The cost of spin 10 in Mo²⁰⁺

In atomic units and in the continuum, 22 electrons around a fixed charge 42 have H = Σ (pᵢ²/2 − 42/rᵢ) + Σ 1/rᵢⱼ, with 231 pairs. E is the lowest energy, and E′ the lowest with 21 spins up and 1 down (total spin at least 10). Bound Δ = E′ − E.

Final and intermediate bounds are rounded outwards (lower ones down, upper ones up), with their coefficients rounded in the safe direction. Percentages come from the printed numbers.

1. Bare shells. Each spin has n² places at −882/n². Freely filled, the shells hold 2, 8, 12. At spin 10 they hold 1, 4, 9, 7 up and 1 down. Without repulsion,
E ≥ −882·(2 + 8/4 + 12/9) = −4704,
E′ ≥ −882·(2 + 4/4 + 9/9 + 7/16) = −31311/8 ≥ −3914.

2. Screened shells. Let v = δ/(e^(δr) − 1). Lowering the centrifugal 1/r² to v² + δv makes −42v solvable (Eckart), with levels −(42/n − nδ/2)²/2 for all ℓ < n. Once n²δ ≥ 84 a level counts as 0, which is higher. The two fillings give at least
S = −(42 − δ/2)² − 4(21 − δ)² − 6(14 − 3δ/2)² = −4704 + 462δ − 71δ²/4;
S′ = −(42 − δ/2)² − 2(21 − δ)² − (9/2)(14 − 3δ/2)² − (7/2)(21/2 − 2δ)² = −31311/8 + 462δ − 211δ²/8.
A cloud with potential Q(1/r − v) turns p²/2 − 42/r into Q/42 of the screened operator plus 1 − Q/42 of the bare one, and each is filled separately.

3. Onsager's inequality. The kernel (1 − e^(−μr))/r < 1/r is positive definite, and completing its square about a potential u(r)/r with u(0) = 0 gives Σ 1/rᵢⱼ ≥ Σ u(rᵢ)/rᵢ − ½∫(u′² + u″²/μ²)dr − 11μ. For u = Q(1 − rv) the integral term is Q²(δ + δ³/(5μ²))(15 − π²)/36, and (15 − π²)/36 < 1/7. Here and below, the rows show each energy's best Q from a scan of integers, and one other.
Q = 22, μ = 1.4δ: E ≥ (11/21)S − (10/21)·4704 − (484/7 + 484/(35·1.4²) + 22·1.4/2)δ ≥ −4704 + 150.4δ − 9.298δ², at least −4096 for δ = 8.1.
Q = 25, μ = 1.5δ: E ≥ (25/42)S − (17/42)·4704 − (625/7 + 625/(35·1.5²) + 22·1.5/2)δ ≥ −4704 + 161.2δ − 10.57δ², at least −4090 for δ = 7.6.
Q = 22, μ = 1.4δ: E′ ≥ (11/21)S′ − (10/21)·3914 − (484/7 + 484/(35·1.4²) + 22·1.4/2)δ ≥ −3914 + 150.4δ − 13.82δ², at least −3505 for δ = 5.4.
Q = 25, μ = 1.5δ: E′ ≥ (25/42)S′ − (17/42)·3914 − (625/7 + 625/(35·1.5²) + 22·1.5/2)δ ≥ −3914 + 161.2δ − 15.70δ², at least −3501 for δ = 5.1.

4. Trial states. For this bound, take the fillings 1s² 2p⁶ 2s² 3d¹⁰ 3s² and 1s² 2p³ 2s¹ 3d⁵ 3s¹ 3p³ 4f⁷, which needn't be the atom's own. Average over determinants and drop exchange. By Newton's theorem each pair repels by at most ⟨1/r⟩ of its later member, so each subshell sees a point charge Z* and can be hydrogenic. Within a nodeless one there is a further factor 1 − C(4n, 2n)/16ⁿ, at most 5/8 for 1s, 0.73 for 2p, 0.78 for 3d and 0.81 for 4f. Some combination of hydrogenic 2p and 3p is orthogonal to the 2p already chosen, and serves as 3p with energy at most −Z*²/18; likewise for 2s and 3s.
1s²: Z* = 42 − 5/16 = 41.6875, energy −2·41.6875²/2 ≤ −1737
2p⁶: Z* = 42 − 2 − 2.5·0.73 = 38.175, energy −6·38.175²/8 ≤ −1092
2s²: Z* = 42 − 8 − 0.5 = 33.5, energy −2·33.5²/8 ≤ −280
3d¹⁰: Z* = 42 − 10 − 4.5·0.78 = 28.49, energy −10·28.49²/18 ≤ −450
3s²: Z* = 42 − 20 − 0.5 = 21.5, energy −2·21.5²/18 ≤ −51
The sum gives E ≤ −3610.
1s²: Z* = 42 − 5/16 = 41.6875, energy −2·41.6875²/2 ≤ −1737
2p³ (3↑, 0↓): Z* = 42 − 2 − 0.73 = 39.27, energy −3·39.27²/8 ≤ −578
2s¹ (1↑, 0↓): Z* = 42 − 5 = 37, energy −37²/8 ≤ −171
3d⁵ (5↑, 0↓): Z* = 42 − 6 − 2·0.78 = 34.44, energy −5·34.44²/18 ≤ −329
3s¹ (1↑, 0↓): Z* = 42 − 11 = 31, energy −31²/18 ≤ −53
3p³ (3↑, 0↓): Z* = 42 − 12 − 1 = 29, energy −3·29²/18 ≤ −140
4f⁷ (7↑, 0↓): Z* = 42 − 15 − 3·0.81 = 24.57, energy −7·24.57²/32 ≤ −132
The sum gives E′ ≤ −3140.

Result: Δ ≥ 3610 − 3501 = 109 and Δ ≤ 4090 − 3140 = 950. So the ground state of Mo²⁰⁺ has spin at most 9. The bare shells alone give Δ ≥ −304, so the proof needs the screening. The interval from 109 to 950 is 106% as wide as the bare value of Δ, which step 1 puts at 4704 − 3914 = 790. A numerical mean field gives −3758 and −3254, so Δ ≈ 504 (uncertified).

Second case. The cost of spin 9 in Ag²⁵⁺. 22 electrons around a fixed charge 47 have H = Σ (pᵢ²/2 − 47/rᵢ) + Σ 1/rᵢⱼ, with 231 pairs. E is the lowest energy, and E′ the lowest with 20 spins up and 2 down (total spin at least 9).

1. Bare shells. Each spin has n² places at −2209/(2n²). Freely filled, the shells hold 2, 8, 12. At spin 9 they hold 1, 4, 9, 6 up and 1, 1 down. Without repulsion,
E ≥ −(2209/2)·(2 + 8/4 + 12/9) = −17672/3 ≥ −5891,
E′ ≥ −(2209/2)·(2 + 5/4 + 9/9 + 6/16) = −81733/16 ≥ −5109.

2. Screened shells. The two fillings give at least
S = −(47 − δ/2)² − 4(47/2 − δ)² − 6(47/3 − 3δ/2)² = −17672/3 + 517δ − 71δ²/4;
S′ = −(47 − δ/2)² − (5/2)(47/2 − δ)² − (9/2)(47/3 − 3δ/2)² = −37553/8 + 376δ − 103δ²/8, if δ ≥ 47/8, which unbinds n = 4 and leaves 6 of the 22 at zero energy.

3. Onsager's inequality. The kernel (1 − e^(−μr))/r < 1/r is positive definite, and completing its square about a potential u(r)/r with u(0) = 0 gives Σ 1/rᵢⱼ ≥ Σ u(rᵢ)/rᵢ − ½∫(u′² + u″²/μ²)dr − 11μ.
Q = 22, μ = 1.4δ: E ≥ (22/47)S − (25/47)·5891 − (484/7 + 484/(35·1.4²) + 22·1.4/2)δ ≥ −5891 + 150.4δ − 8.309δ², at least −5211 for δ = 9.1.
Q = 25, μ = 1.5δ: E ≥ (25/47)S − (22/47)·5891 − (625/7 + 625/(35·1.5²) + 22·1.5/2)δ ≥ −5891 + 161.2δ − 9.442δ², at least −5203 for δ = 8.5.
Q = 22, μ = 1.4δ: E′ ≥ (22/47)S′ − (25/47)·5109 − (484/7 + 484/(35·1.4²) + 22·1.4/2)δ ≥ −4915 + 84.40δ − 6.027δ², at least −4620 for δ = 7.
Q = 23, μ = 1.4δ: E′ ≥ (23/47)S′ − (24/47)·5109 − (529/7 + 529/(35·1.4²) + 22·1.4/2)δ ≥ −4906 + 85.31δ − 6.301δ², at least −4618 for δ = 6.8.

4. Trial states.
1s²: Z* = 47 − 5/16 = 46.6875, energy −2·46.6875²/2 ≤ −2179
2p⁶: Z* = 47 − 2 − 2.5·0.73 = 43.175, energy −6·43.175²/8 ≤ −1398
2s²: Z* = 47 − 8 − 0.5 = 38.5, energy −2·38.5²/8 ≤ −370
3d¹⁰: Z* = 47 − 10 − 4.5·0.78 = 33.49, energy −10·33.49²/18 ≤ −623
3s²: Z* = 47 − 20 − 0.5 = 26.5, energy −2·26.5²/18 ≤ −78
The sum gives E ≤ −4648.
1s²: Z* = 47 − 5/16 = 46.6875, energy −2·46.6875²/2 ≤ −2179
2p⁴ (3↑, 1↓): Z* = 47 − 2 − 1.5·0.73 = 43.905, energy −4·43.905²/8 ≤ −963
2s¹ (1↑, 0↓): Z* = 47 − 6 = 41, energy −41²/8 ≤ −210
3d⁵ (5↑, 0↓): Z* = 47 − 7 − 2·0.78 = 38.44, energy −5·38.44²/18 ≤ −410
3s¹ (1↑, 0↓): Z* = 47 − 12 = 35, energy −35²/18 ≤ −68
3p³ (3↑, 0↓): Z* = 47 − 13 − 1 = 33, energy −3·33²/18 ≤ −181
4f⁶ (6↑, 0↓): Z* = 47 − 16 − 2.5·0.81 = 28.975, energy −6·28.975²/32 ≤ −157
The sum gives E′ ≤ −4168.

Result: Δ ≥ 4648 − 4618 = 30 and Δ ≤ 5203 − 4168 = 1035. So the ground state of Ag²⁵⁺ has spin at most 8. The bare shells alone give Δ ≥ −461, so the proof needs the screening. The interval from 30 to 1035 is 129% as wide as the bare value of Δ, which step 1 puts at 5891 − 5109 = 782. A numerical mean field gives −4819 and −4309, so Δ ≈ 510 (uncertified).